What an optimal T2′ certificate looks like

Example 1: sulfur dioxide, in 6-31G*

Sulfur dioxide (O₂S, SMILES O=S=O, with its heavy atoms numbered from the left). Its nuclei are fixed at these points, in Å:
O1 0 −1.219 0.378
S 0 0 −0.378
O3 0 1.219 0.378
We keep 18 electrons in 39 localized RHF/6-31G* orbitals, and freeze 14 core electrons. Filled in Hartree–Fock: 1 = sp(O1), 2 = p(O1), 3 = σ(O1–S), 4 = πx(O1–S), 5 = sp(S), 6 = σ(S–O3), 7 = πx(S–O3), 8 = sp(O3), 9 = p(O3). Empty: 10 = σ*(O1–S), 11 = πx*(O1–S–O3), 12 = σ*(S–O3). Outer (empty, and beyond the valence shells): 13–21 = s, px, py, pz, dxy, dyz, dz², dxz, dx²−y² on O1; 22–30 = s, px, py, pz, dxy, dyz, dz², dxz, dx²−y² on S; 31–39 = s, px, py, pz, dxy, dyz, dz², dxz, dx²−y² on O3.

H is the Hamiltonian in these orbitals, defined by its integrals rounded to doubles, and E₀ is its lowest singlet energy, in this finite basis and not the continuum. Energies are in millihartree, measured from the Hartree–Fock energy, rounded to −547.16483 hartree. Hartree–Fock means the solution that our iterations reach, which need not be the lowest. Bounds are proved, rounding errors included, and other numbers are only computed. The bounds are rounded outwards, and the windows between them come from the printed numbers. A solve can stop short of its optimum, usually by under 0.1 millihartree, so two solves of the same program can differ slightly.

A lower bound L comes from a semidefinite program that writes H − L as a sum of squares, plus terms that vanish at this electron number and spin. The P, Q and G conditions supply the squares O†O in which O is a sum of terms a_p a_q (P), of terms a†_p a†_q (Q), or of terms a†_p a_q and a constant (G). The T2′ condition supplies (C + u)†(C + u) + (C + v)(C + v)†, whose three-body parts cancel. Here C is a sum of cubic terms a†_p a_q a_r, and u and v are sums of single annihilators. We use the doublet part of T2′, in which C has spin ½ and is a sum of terms E_pq a_r, where E_pq = a†_p↑ a_q↑ + a†_p↓ a_q↓. The dual program minimizes the energy over one- and two-electron density matrices that give the vanishing terms a zero mean and no allowed square a negative one. No real state need have these relaxed density matrices. A square's mean is a quadratic form in its coefficients, so each condition says that this form's matrix has no negative eigenvalue. To write it, we normal-order the terms with respect to Hartree–Fock, and count distinct products of spin-orbital operators as orthonormal.

An upper bound comes from a trial state, for which we try two or more choices of orbitals and starting point, suggested by a rough solve with T2′, and keep the most promising. Apart from the bound, we compute the state's second-order perturbation correction, from a random sample of its terms if there are too many to sum. After the rough solve, each solve starts near the trial state's density matrices or from an earlier solution, so a relaxed value that hardly affects the lower bound can stay too close to the trial state's.

A selected-CI trial state of about 1 million determinants in natural orbitals gives E₀ ≤ −494.4, and second-order perturbation theory would lower its energy by 29.0. P, Q and G give E₀ ≥ −686.4, so the window between the bounds is 192.0 wide. Adding T2′ gives E₀ ≥ −529.6, a window of 35.2.

Where the energy is. The pair energy of two occupied orbitals is the mean of the terms of H that move an electron from each into the empty orbitals.
pair (a selection) | in the trial state | relaxed, with P, Q and G | relaxed, with T2′ too
1,2: sp(O1), p(O1) | −19.6 | −26.5 | −22.4
2,3: p(O1), σ(O1–S) | −20.4 | −28.0 | −22.6
2,4: p(O1), πx(O1–S) | −29.7 | −36.5 | −32.7
3,4: σ(O1–S), πx(O1–S) | −25.4 | −33.6 | −27.7
4,4: πx(O1–S), πx(O1–S) | −23.0 | −30.7 | −24.2
5,5: sp(S), sp(S) | −21.3 | −34.4 | −24.1

Where the slack is. The certificate isn't unique, since a conserved quantity such as N̂ times an annihilator can be moved between C and u and v. We move all of those out of C, which makes its coefficients traceless. A block's weight is the sum of its squared coefficients, its rank counts its orthogonal squares that weigh over 1 millihartree, and its slack is the mean of its squares in the trial state. The slacks add up to the window, apart from rounding. A spin multiplet of squares counts once in the rank, and in full in the weight. With T2′, the ranks can depend on how many squares our solver starts with, and need not be what the optimum requires. With P, Q and G alone:
block | rank | weight | slack
singlet P | 450 | 36000 | 31.01
triplet P | 344 | 82000 | 20.38
singlet Q | 28 | 2600 | 11.06
triplet Q | 6 | 150 | 0.45
singlet G | 267 | 68000 | 97.84
triplet G | 163 | 31000 | 31.07
With T2′:
block | rank | weight | slack
singlet P | 133 | 7400 | 0.56
triplet P | 77 | 4300 | 0.03
singlet Q | 2 | 210 | 0.11
triplet Q | 0 | under 1 | 0.00
singlet G | 25 | 6400 | 5.20
triplet G | 5 | 91 | 0.00
T2′ | 46 | 92000 | 29.14

Dressed annihilators. The Hartree–Fock state is annihilated by a_s if s is empty and by a†_s if s is filled. So call a_s the leading term of s, in u if s is empty and in v if it is filled. Let Z be the Gram matrix of the T2′ squares' coefficients, shared equally between the two spins, and let W be its block on the leading terms. Column s of Z W⁻¹ defines a square τ_s with the coefficient 1 on the leading term of s and 0 on the other leading terms. Here W is nearly singular, so in forming the τ_s we don't count the leading term of 11. With no repulsion, W could be f − μ on the empty orbitals and μ − f on the filled ones, for the Fock matrix f and a Fermi level μ. The table compares them, for the valence orbitals and one outer orbital of each type. It then gives, in thousandths, the trial state's mean of the leading term's square alone (n_s or 1 − n_s, for one spin), its mean of τ_s, and the mean of τ_s at the relaxed density matrices of P, Q and G, where a negative value is a violation. We start the solver with each W_ss near |f_ss − μ|. We stop it once the bound has settled, so a W_ss that hardly affects the bound can still be well off its optimal value.
orbital (a selection) | f_ss | W_ss | leading term alone | τ_s | τ_s, relaxed
1 sp(O1) | −934 | 490 | 11.1 | 1.13 | −7.2
2 p(O1) | −573 | 178 | 20.2 | 1.72 | 0.8
3 σ(O1–S) | −1202 | 752 | 13.9 | 1.08 | −9.8
4 πx(O1–S) | −585 | 229 | 34.9 | 2.26 | −16.4
5 sp(S) | −758 | 394 | 20.2 | 1.64 | −12.2
6 σ(S–O3) | −1202 | 752 | 13.9 | 1.08 | −9.8
7 πx(S–O3) | −585 | 229 | 34.9 | 2.26 | −16.4
8 sp(O3) | −934 | 490 | 11.1 | 1.13 | −7.2
9 p(O3) | −573 | 178 | 20.2 | 1.72 | 0.8
10 σ*(O1–S) | 439 | 337 | 22.2 | 1.42 | −13.0
11 πx*(O1–S–O3) | 49 | 16 | 56.3 | – | –
12 σ*(S–O3) | 439 | 337 | 22.2 | 1.43 | −12.9
13 outer s(O1) | 1842 | 1650 | 3.1 | 0.28 | −0.8
14 outer px(O1) | 1230 | 1057 | 4.5 | 0.36 | −1.4
17 outer dxy(O1) | 2130 | 1935 | 2.1 | 0.24 | −1.3
22 outer s(S) | 441 | 408 | 3.3 | 0.47 | −0.7
23 outer px(S) | 455 | 427 | 1.5 | 0.32 | 0.1
26 outer dxy(S) | 1151 | 986 | 4.0 | 0.39 | −3.2

Off the diagonal:
orbitals (a selection) | f_st | W_st
6,8 (occupied) | −321 | 275
5,6 (occupied) | −181 | 159
4,7 (occupied) | −77 | 66
3,6 (occupied) | −63 | 58
31,36 (empty) | 311 | 291
24,36 (empty) | 286 | 261
31,39 (empty) | −261 | −242
29,35 (empty) | 257 | 232

Double excitations. If the state has the amplitude t on the excitation i↑ j↓ → a↑ b↓, then to first order τ_a needs the term −t E_bj a_i and τ_i the term t E_jb a_a, in order to vanish on it. First-order perturbation theory with the diagonal of f gives t = −(ai|bj)/Δ, where Δ = f_aa + f_bb − f_ii − f_jj. The trial state's counterpart is ⟨a†_a↑ a†_b↓ a_j↓ a_i↑⟩.
i,j → a,b (a selection) | (ai|bj) | Δ | first-order t | trial state | coefficient in τ_a | in τ_i
2,2 → 12,12: p(O1), p(O1) → σ*(S–O3), σ*(S–O3) | 41 | 2024 | −0.020 | −0.025 | 0.030 | −0.032
2,2 → 16,16: p(O1), p(O1) → outer pz(O1), outer pz(O1) | 105 | 3670 | −0.029 | −0.027 | 0.033 | −0.017
2,3 → 12,10: p(O1), σ(O1–S) → σ*(S–O3), σ*(O1–S) | −56 | 2653 | 0.021 | 0.023 | −0.027 | 0.027
3,3 → 10,10: σ(O1–S), σ(O1–S) → σ*(O1–S), σ*(O1–S) | 136 | 3282 | −0.041 | −0.041 | 0.042 | −0.049
3,4 → 10,11: σ(O1–S), πx(O1–S) → σ*(O1–S), πx*(O1–S–O3) | 92 | 2275 | −0.040 | −0.037 | 0.039 | −0.045
4,2 → 14,16: πx(O1–S), p(O1) → outer px(O1), outer pz(O1) | 78 | 3650 | −0.021 | −0.017 | 0.023 | −0.015
4,4 → 11,14: πx(O1–S), πx(O1–S) → πx*(O1–S–O3), outer px(O1) | −62 | 2449 | 0.025 | 0.023 | – | 0.021
4,4 → 11,26: πx(O1–S), πx(O1–S) → πx*(O1–S–O3), outer dxy(S) | 33 | 2370 | −0.014 | −0.018 | – | −0.019
4,7 → 11,11: πx(O1–S), πx(S–O3) → πx*(O1–S–O3), πx*(O1–S–O3) | −11 | 1268 | 0.009 | 0.031 | – | 0.026
5,5 → 11,11: sp(S), sp(S) → πx*(O1–S–O3), πx*(O1–S–O3) | 59 | 1614 | −0.037 | −0.048 | – | −0.071
5,5 → 12,12: sp(S), sp(S) → σ*(S–O3), σ*(S–O3) | 43 | 2394 | −0.018 | −0.026 | 0.031 | −0.032
5,5 → 29,11: sp(S), sp(S) → outer dxz(S), πx*(O1–S–O3) | 52 | 2589 | −0.020 | −0.029 | 0.029 | −0.035
5,5 → 29,29: sp(S), sp(S) → outer dxz(S), outer dxz(S) | 74 | 3564 | −0.021 | −0.026 | 0.025 | −0.024
6,9 → 12,34: σ(S–O3), p(O3) → σ*(S–O3), outer pz(O3) | 72 | 3476 | −0.021 | −0.017 | 0.018 | −0.020
7,7 → 11,11: πx(S–O3), πx(S–O3) → πx*(O1–S–O3), πx*(O1–S–O3) | 108 | 1268 | −0.085 | −0.097 | – | −0.122
7,7 → 32,32: πx(S–O3), πx(S–O3) → outer px(O3), outer px(O3) | 101 | 3630 | −0.028 | −0.023 | 0.032 | −0.016
9,7 → 10,11: p(O3), πx(S–O3) → σ*(O1–S), πx*(O1–S–O3) | 53 | 1646 | −0.032 | −0.033 | 0.043 | −0.044
9,7 → 34,11: p(O3), πx(S–O3) → outer pz(O3), πx*(O1–S–O3) | −57 | 2469 | 0.023 | 0.018 | −0.020 | 0.015
9,9 → 34,10: p(O3), p(O3) → outer pz(O3), σ*(O1–S) | −45 | 2847 | 0.016 | 0.017 | −0.018 | 0.015
9,9 → 37,37: p(O3), p(O3) → outer dz²(O3), outer dz²(O3) | 98 | 5418 | −0.018 | −0.017 | 0.021 | −0.016

Other terms. These are the largest coefficients of E_pq a_r in some of the τ_s. Before each we give the integral (sr|pq), to which its product with a†_s contributes.

τ_5, led by sp(S):
p,q,r | (sr|pq) | coefficient
5,5,5: sp(S), sp(S), sp(S) | 616 | −0.12
11,29,5: πx*(O1–S–O3), outer dxz(S), sp(S) | 77 | −0.11
22,25,5: outer s(S), outer pz(S), sp(S) | −76 | 0.10
25,25,5: outer pz(S), outer pz(S), sp(S) | 358 | −0.09
28,28,5: outer dz²(S), outer dz²(S), sp(S) | 543 | −0.09
29,29,5: outer dxz(S), outer dxz(S), sp(S) | 549 | −0.08
5,11,11: sp(S), πx*(O1–S–O3), πx*(O1–S–O3) | 59 | −0.07
25,28,5: outer pz(S), outer dz²(S), sp(S) | 38 | −0.07

τ_6, led by σ(S–O3):
p,q,r | (sr|pq) | coefficient
6,6,6: σ(S–O3), σ(S–O3), σ(S–O3) | 867 | −0.08
32,32,12: outer px(O3), outer px(O3), σ*(S–O3) | −124 | 0.06
12,27,6: σ*(S–O3), outer dyz(S), σ(S–O3) | 119 | −0.06
39,39,12: outer dx²−y²(O3), outer dx²−y²(O3), σ*(S–O3) | −121 | 0.06
36,36,12: outer dyz(O3), outer dyz(O3), σ*(S–O3) | −124 | 0.06
38,38,12: outer dxz(O3), outer dxz(O3), σ*(S–O3) | −118 | 0.06
37,37,12: outer dz²(O3), outer dz²(O3), σ*(S–O3) | −117 | 0.06
9,9,12: p(O3), p(O3), σ*(S–O3) | −147 | 0.06

τ_9, led by p(O3):
p,q,r | (sr|pq) | coefficient
34,34,9: outer pz(O3), outer pz(O3), p(O3) | 587 | −0.18
37,37,9: outer dz²(O3), outer dz²(O3), p(O3) | 655 | −0.15
36,36,9: outer dyz(O3), outer dyz(O3), p(O3) | 656 | −0.14
9,9,9: p(O3), p(O3), p(O3) | 717 | −0.14
8,8,9: sp(O3), sp(O3), p(O3) | 689 | −0.13
33,33,9: outer py(O3), outer py(O3), p(O3) | 532 | −0.13
31,31,9: outer s(O3), outer s(O3), p(O3) | 558 | −0.12
8,9,8: sp(O3), p(O3), sp(O3) | 101 | −0.12

τ_14, led by outer px(O1):
p,q,r | (sr|pq) | coefficient
14,4,4: outer px(O1), πx(O1–S), πx(O1–S) | 101 | 0.03
11,4,4: πx*(O1–S–O3), πx(O1–S), πx(O1–S) | −62 | −0.03
14,11,4: outer px(O1), πx*(O1–S–O3), πx(O1–S) | 66 | 0.02
16,2,4: outer pz(O1), p(O1), πx(O1–S) | 78 | 0.02
10,3,4: σ*(O1–S), σ(O1–S), πx(O1–S) | −69 | −0.02
11,4,11: πx*(O1–S–O3), πx(O1–S), πx*(O1–S–O3) | −63 | −0.02
14,4,11: outer px(O1), πx(O1–S), πx*(O1–S–O3) | 66 | 0.02
23,23,4: outer px(S), outer px(S), πx(O1–S) | −8 | 0.02

How the squares rebuild H. The term a†_s↑ a†_p↓ a_q↓ a_r↑ has the coefficient (sr|pq) in H. The T2′ squares supply it through products of a cubic term with a single operator from u or v, which can carry any of the four indices, and through products of two cubic terms. Up to rounding, the parts in each row add up to the integral.
integral (a selection) | value | single s | single r | single p | single q | two cubic terms | P | Q and G
(1,2|1,2) | 101 | 30 | 8 | 30 | 8 | −1 | 1 | 26
(1,2|13,16) | 70 | 26 | 13 | 6 | 10 | 12 | 0 | 3
(1,4|1,4) | 76 | 26 | 4 | 26 | 4 | −2 | 1 | 17
(1,4|13,14) | 68 | 29 | 11 | 4 | 11 | 10 | 0 | 3
(6,12|6,12) | 136 | 33 | 20 | 33 | 20 | 6 | 2 | 23
(7,11|7,11) | 108 | 28 | 3 | 28 | 3 | 29 | 1 | 17
(7,32|11,32) | 66 | 4 | 25 | 0 | 22 | 1 | 2 | 11
(22,23|22,23) | 75 | 1 | −1 | 1 | −1 | 10 | 60 | 4
(31,32|31,32) | 77 | 3 | 11 | 3 | 11 | 15 | 30 | 4

Example 2: sulfur trioxide, in 6-31G

The definitions and methods carry over from above, with every symbol now referring to this example.

Sulfur trioxide (O₃S, SMILES O=S(=O)=O, with its heavy atoms numbered from the left). Its nuclei are fixed at these points, in Å:
O1 0 0 1.418
S 0 0 0
O3 −1.228 0 −0.709
O4 1.228 0 −0.709
We keep 24 electrons in 32 localized RHF/6-31G orbitals, and freeze 16 core electrons. Filled in Hartree–Fock: 1 = s(O1), 2 = px(O1), 3 = σ(O1–S), 4 = πy(O1–S), 5 = σ(S–O3), 6 = πy(S–O3), 7 = σ(S–O4), 8 = πy(S–O4), 9 = s(O3), 10 = p(O3), 11 = s(O4), 12 = p(O4). Empty: 13 = σ*(O1–S), 14 = py(O1) − py(S) + py(O3) + py(O4), 15 = σ*(S–O3), 16 = σ*(S–O4). Outer (empty, and beyond the valence shells): 17–20 = s, px, py, pz on O1; 21–24 = s, px, py, pz on S; 25–28 = s, px, py, pz on O3; 29–32 = s, px, py, pz on O4.

Energies are in millihartree, measured from the Hartree–Fock energy, rounded to −621.55830 hartree.

A selected-CI trial state of about 500,000 determinants in localized orbitals gives E₀ ≤ −458.3, and second-order perturbation theory would lower its energy by 22.7. P, Q and G give E₀ ≥ −611.8, so the window between the bounds is 153.5 wide. Adding T2′ gives E₀ ≥ −488.6, a window of 30.3.

Where the energy is.
pair (a selection) | in the trial state | relaxed, with P, Q and G | relaxed, with T2′ too
2,3: px(O1), σ(O1–S) | −14.2 | −18.9 | −15.7
3,3: σ(O1–S), σ(O1–S) | −11.2 | −16.1 | −11.9
3,4: σ(O1–S), πy(O1–S) | −20.8 | −25.3 | −22.1
6,10: πy(S–O3), p(O3) | −19.2 | −23.6 | −20.9
8,8: πy(S–O4), πy(S–O4) | −15.5 | −20.4 | −16.2
8,11: πy(S–O4), s(O4) | −12.8 | −17.3 | −14.2
11,12: s(O4), p(O4) | −11.6 | −16.7 | −13.1

Where the slack is. With P, Q and G alone:
block | rank | weight | slack
singlet P | 188 | 9300 | 9.73
triplet P | 127 | 28000 | 11.94
singlet Q | 53 | 4600 | 13.15
triplet Q | 24 | 2800 | 5.43
singlet G | 252 | 44000 | 89.91
triplet G | 151 | 16000 | 23.26
With T2′:
block | rank | weight | slack
singlet P | 71 | 3700 | 0.13
triplet P | 43 | 2500 | 0.02
singlet Q | 11 | 1100 | 0.28
triplet Q | 0 | under 1 | 0.00
singlet G | 21 | 4500 | 5.41
triplet G | 11 | 110 | 0.00
T2′ | 34 | 52000 | 24.35

Dressed annihilators.
orbital (a selection) | f_ss | W_ss | leading term alone | τ_s | τ_s, relaxed
1 s(O1) | −1033 | 538 | 8.3 | 1.08 | −7.2
2 px(O1) | −633 | 190 | 13.8 | 1.64 | −3.2
3 σ(O1–S) | −1298 | 819 | 12.8 | 1.04 | −7.1
4 πy(O1–S) | −650 | 240 | 23.9 | 2.21 | −13.7
5 σ(S–O3) | −1299 | 819 | 12.8 | 1.05 | −7.1
6 πy(S–O3) | −650 | 240 | 23.9 | 2.22 | −13.7
7 σ(S–O4) | −1299 | 819 | 12.8 | 1.05 | −7.1
8 πy(S–O4) | −650 | 240 | 23.9 | 2.22 | −13.8
9 s(O3) | −1033 | 538 | 8.3 | 1.09 | −7.2
10 p(O3) | −633 | 191 | 13.7 | 1.68 | −3.2
11 s(O4) | −1033 | 538 | 8.3 | 1.09 | −7.2
12 p(O4) | −633 | 191 | 13.7 | 1.68 | −3.2
13 σ*(O1–S) | 370 | 329 | 20.7 | 2.13 | −12.1
14 | −3 | 41 | 54.8 | 4.01 | −32.6
15 σ*(S–O3) | 370 | 330 | 20.7 | 2.16 | −12.1
16 σ*(S–O4) | 370 | 330 | 20.7 | 2.16 | −12.1
17 outer s(O1) | 1675 | 1566 | 3.6 | 0.27 | −1.3
18 outer px(O1) | 1243 | 1141 | 6.1 | 0.35 | −1.3
21 outer s(S) | 294 | 323 | 1.1 | 0.59 | 1.4
22 outer px(S) | 492 | 499 | 2.5 | 0.54 | −1.7

Off the diagonal:
orbitals (a selection) | f_st | W_st
1,3 (occupied) | −359 | 301
5,7 (occupied) | −112 | 100
6,8 (occupied) | −81 | 75
5,12 (occupied) | 53 | −42
15,25 (empty) | 177 | 153
13,20 (empty) | 159 | 108
15,26 (empty) | 138 | 93
13,24 (empty) | 118 | 86

Double excitations.
i,j → a,b (a selection) | (ai|bj) | Δ | first-order t | trial state | coefficient in τ_a | in τ_i
1,1 → 17,17: s(O1), s(O1) → outer s(O1), outer s(O1) | 95 | 5416 | −0.018 | −0.020 | 0.019 | −0.015
1,2 → 17,18: s(O1), px(O1) → outer s(O1), outer px(O1) | 93 | 4584 | −0.020 | −0.020 | 0.021 | −0.012
2,2 → 18,18: px(O1), px(O1) → outer px(O1), outer px(O1) | 135 | 3752 | −0.036 | −0.039 | 0.041 | −0.027
2,4 → 18,19: px(O1), πy(O1–S) → outer px(O1), outer py(O1) | 94 | 3693 | −0.025 | −0.023 | 0.027 | −0.018
3,4 → 13,14: σ(O1–S), πy(O1–S) → σ*(O1–S), [py(O1) − py(S) + py(O3) + py(O4)] | 93 | 2315 | −0.040 | −0.041 | 0.036 | −0.051
4,4 → 14,19: πy(O1–S), πy(O1–S) → [py(O1) − py(S) + py(O3) + py(O4)], outer py(O1) | −64 | 2464 | 0.026 | 0.024 | −0.020 | 0.021
5,5 → 15,15: σ(S–O3), σ(S–O3) → σ*(S–O3), σ*(S–O3) | 148 | 3338 | −0.044 | −0.050 | 0.042 | −0.056
6,6 → 14,14: πy(S–O3), πy(S–O3) → [py(O1) − py(S) + py(O3) + py(O4)], [py(O1) − py(S) + py(O3) + py(O4)] | 99 | 1294 | −0.077 | −0.076 | 0.061 | −0.102
8,7 → 14,16: πy(S–O4), σ(S–O4) → [py(O1) − py(S) + py(O3) + py(O4)], σ*(S–O4) | −93 | 2316 | 0.040 | 0.041 | −0.038 | 0.053
8,8 → 14,31: πy(S–O4), πy(S–O4) → [py(O1) − py(S) + py(O3) + py(O4)], outer py(O4) | −64 | 2464 | 0.026 | 0.024 | −0.020 | 0.021
8,8 → 31,31: πy(S–O4), πy(S–O4) → outer py(O4), outer py(O4) | 113 | 3634 | −0.031 | −0.030 | 0.036 | −0.018
8,12 → 31,32: πy(S–O4), p(O4) → outer py(O4), outer pz(O4) | 82 | 3676 | −0.022 | −0.020 | 0.024 | −0.016
10,6 → 13,14: p(O3), πy(S–O3) → σ*(O1–S), [py(O1) − py(S) + py(O3) + py(O4)] | −39 | 1650 | 0.024 | 0.020 | −0.025 | 0.028
12,12 → 32,32: p(O4), p(O4) → outer pz(O4), outer pz(O4) | 105 | 3718 | −0.028 | −0.030 | 0.032 | −0.021

Other terms.

τ_10, led by p(O3):
p,q,r | (sr|pq) | coefficient
28,28,10: outer pz(O3), outer pz(O3), p(O3) | 598 | −0.18
10,10,10: p(O3), p(O3), p(O3) | 732 | −0.18
26,26,10: outer px(O3), outer px(O3), p(O3) | 552 | −0.14
9,9,10: s(O3), s(O3), p(O3) | 714 | −0.14
9,10,9: s(O3), p(O3), s(O3) | 123 | −0.13
25,25,10: outer s(O3), outer s(O3), p(O3) | 567 | −0.12
25,28,9: outer s(O3), outer pz(O3), s(O3) | −75 | 0.09
5,10,9: σ(S–O3), p(O3), s(O3) | 46 | −0.08

τ_11, led by s(O4):
p,q,r | (sr|pq) | coefficient
11,11,11: s(O4), s(O4), s(O4) | 844 | −0.14
30,30,11: outer px(O4), outer px(O4), s(O4) | 602 | −0.12
29,29,11: outer s(O4), outer s(O4), s(O4) | 599 | −0.11
32,32,11: outer pz(O4), outer pz(O4), s(O4) | 611 | −0.11
29,30,11: outer s(O4), outer px(O4), s(O4) | 87 | −0.09
29,31,8: outer s(O4), outer py(O4), πy(S–O4) | 77 | −0.08
11,8,8: s(O4), πy(S–O4), πy(S–O4) | 102 | −0.07
8,14,11: πy(S–O4), [py(O1) − py(S) + py(O3) + py(O4)], s(O4) | 188 | −0.07

How the squares rebuild H.
integral (a selection) | value | single s | single r | single p | single q | two cubic terms | P | Q and G
(1,2|1,2) | 123 | 23 | 12 | 23 | 12 | 1 | 0 | 51
(1,2|17,18) | 86 | 33 | 15 | 9 | 18 | 11 | 0 | 0
(1,4|1,4) | 102 | 30 | 6 | 30 | 6 | −1 | 0 | 32
(1,4|17,19) | 77 | 35 | 12 | 4 | 17 | 8 | 0 | 0
(2,18|2,18) | 135 | 5 | 47 | 5 | 47 | −2 | 2 | 30
(3,13|3,13) | 148 | 41 | 16 | 41 | 16 | 4 | 0 | 29
(17,18|17,18) | 76 | 4 | 13 | 4 | 13 | 17 | 24 | 0
(21,23|21,23) | 83 | 0 | −8 | 0 | −8 | 12 | 84 | 1